Sobolev-type inequalities for a linear-plus-cubic potential in five dimensions

(a) A particle in five dimensions has H = −∇² + V with V = 2r³ + 2r (ħ²/2m = 1). E₀ is its lowest energy with angular momentum ℓ = 1. Bound E₀ from below by integrals over the classically allowed region.
(b) As in (a), with V = 4r³ + 2r.
(c) As in (a), with V = 9r³ + 2r.

Bounds are rounded outwards (lower ones down, upper ones up), and integrals are rounded up. Gaps and percentages come from the rounded numbers as printed.

(a) Writing ψ = rYf(r), with Y a spherical harmonic, makes f a radial function in 7 dimensions, with ∇²f = f″ + 6f′/r and weight r⁶.

On the line, a well −v binds with energy at most κ², where κ^(2p − 1) = Cₚ∫vᵖ, C₁ = 1/2, C₂ = 3/16 and C₃ = 5/36 (Keller's sharp form of Sobolev's inequality). In the variable ln r, H ≥ μ says that the well r²(μ − V) binds with κ ≤ 5/2. V increases, so for μ = V(R) it is enough that Cₚ∫r^(2p − 1)(μ − V)ᵖ dr over (0, R) is at most (5/2)^(2p − 1).

With r = Rs, μ − V = a(1 − s³) + b(1 − s), where a = 2R³ and b = 2R. Let Iₚ = ∫r^(2p − 1)(μ − V)ᵖ over (0, R).

I₁ = R²(3a/10 + b/6) = 3R⁵/5 + R³/3. At R = 1.45, with each term rounded up, that is at most 3.846 + 1.017 = 4.863, within the allowed 5, so E₀ ≥ 2·1.45³ + 2·1.45 = 35989/4000 > 8.997.

I₂ = R⁴(9a²/140 + 9ab/140 + b²/60) = 9R¹⁰/35 + 9R⁸/35 + R⁶/15. At R = 1.725, with each term rounded up, that is at most 59.99 + 20.16 + 1.76 = 81.91, within the allowed 250/3, so E₀ ≥ 2·1.725³ + 2·1.725 > 13.715.

I₃ = R⁶(a³/60 + 131a²b/5460 + 109ab²/9240 + b³/504) = 2R¹⁵/15 + 262R¹³/1365 + 109R¹¹/1155 + R⁹/63. At R = 1.71, with each term rounded up, that is at most 416.8 + 205.2 + 34.5 + 2 = 658.5, within the allowed 5625/8, so E₀ ≥ 2·1.71³ + 2·1.71 > 13.420.

Upper bound. The mean energy of any trial state is at least E₀. The state f = e^(−a²r²/2) has ⟨rⁿ⁺²⟩/⟨rⁿ⟩ = (n + 7)/(2a²) and ⟨r⟩ = 16/(5√π·a), and kinetic energy 7a²/2. So ⟨H⟩ = 7a²/2 + 128/(5√π·a³) + 32/(5√π·a), which has a minimum near a = 1.49, and a = 3/2 gives E₀ ≤ 63/8 + 1024/(135√π) + 64/(15√π) < 14.562.

So 13.715 ≤ E₀ ≤ 14.562, a gap of 5.8% of the height above the bottom of the well. Numerically (uncertified) E₀ ≈ 14.5484. On the same scale the lower bounds 8.997, 13.715 and 13.420 miss it by 38%, 5.7% and 7.8%, and the upper by 0.093%.

(b) With r = Rs, μ − V = a(1 − s³) + b(1 − s), where a = 4R³ and b = 2R.

I₁ = R²(3a/10 + b/6) = 6R⁵/5 + R³/3. At R = 1.25, with each term rounded up, that is at most 3.663 + 0.652 = 4.315, within the allowed 5, so E₀ ≥ 4·1.25³ + 2·1.25 = 165/16 > 10.31.

I₂ = R⁴(9a²/140 + 9ab/140 + b²/60) = 36R¹⁰/35 + 18R⁸/35 + R⁶/15. At R = 1.515, with each term rounded up, that is at most 65.52 + 14.28 + 0.81 = 80.61, within the allowed 250/3, so E₀ ≥ 4·1.515³ + 2·1.515 > 16.93.

I₃ = R⁶(a³/60 + 131a²b/5460 + 109ab²/9240 + b³/504) = 16R¹⁵/15 + 1048R¹³/1365 + 218R¹¹/1155 + R⁹/63. At R = 1.51, with each term rounded up, that is at most 516.1 + 163 + 17.6 + 0.7 = 697.4, within the allowed 5625/8, so E₀ ≥ 4·1.51³ + 2·1.51 > 16.79.

Upper bound. The state f = e^(−a²r²/2) has ⟨rⁿ⁺²⟩/⟨rⁿ⟩ = (n + 7)/(2a²) and ⟨r⟩ = 16/(5√π·a), and kinetic energy 7a²/2. So ⟨H⟩ = 7a²/2 + 256/(5√π·a³) + 32/(5√π·a), which has a minimum near a = 1.69, and a = 5/3 gives E₀ ≤ 175/18 + 6912/(625√π) + 96/(25√π) < 18.13.

So 16.93 ≤ E₀ ≤ 18.13, a gap of 6.6% of the height above the bottom of the well. Numerically (uncertified) E₀ ≈ 18.098. On the same scale the lower bounds 10.31, 16.93 and 16.79 miss it by 43%, 6.5% and 7.2%, and the upper by 0.18%.

(c) With r = Rs, μ − V = a(1 − s³) + b(1 − s), where a = 9R³ and b = 2R.

I₁ = R²(3a/10 + b/6) = 27R⁵/10 + R³/3. At R = 1.1, with each term rounded up, that is at most 4.349 + 0.444 = 4.793, within the allowed 5, so E₀ ≥ 9·1.1³ + 2·1.1 = 14179/1000 > 14.17.

I₂ = R⁴(9a²/140 + 9ab/140 + b²/60) = 729R¹⁰/140 + 81R⁸/70 + R⁶/15. At R = 1.3, with each term rounded up, that is at most 71.79 + 9.44 + 0.33 = 81.56, within the allowed 250/3, so E₀ ≥ 9·1.3³ + 2·1.3 = 22373/1000 > 22.37.

I₃ = R⁶(a³/60 + 131a²b/5460 + 109ab²/9240 + b³/504) = 243R¹⁵/20 + 3537R¹³/910 + 327R¹¹/770 + R⁹/63. At R = 1.29, with each term rounded up, that is at most 553.9 + 106.5 + 7 + 0.2 = 667.6, within the allowed 5625/8, so E₀ ≥ 9·1.29³ + 2·1.29 > 21.90.

Upper bound. The state f = e^(−a²r²/2) has ⟨rⁿ⁺²⟩/⟨rⁿ⟩ = (n + 7)/(2a²) and ⟨r⟩ = 16/(5√π·a), and kinetic energy 7a²/2. So ⟨H⟩ = 7a²/2 + 576/(5√π·a³) + 32/(5√π·a), which has a minimum near a = 1.97, and a = 2 gives E₀ ≤ 14 + 72/(5√π) + 16/(5√π) = 14 + 88/(5√π) < 23.93.

So 22.37 ≤ E₀ ≤ 23.93, a gap of 6.5% of the height above the bottom of the well. Numerically (uncertified) E₀ ≈ 23.885. On the same scale the lower bounds 14.17, 22.37 and 21.90 miss it by 41%, 6.3% and 8.3%, and the upper by 0.19%.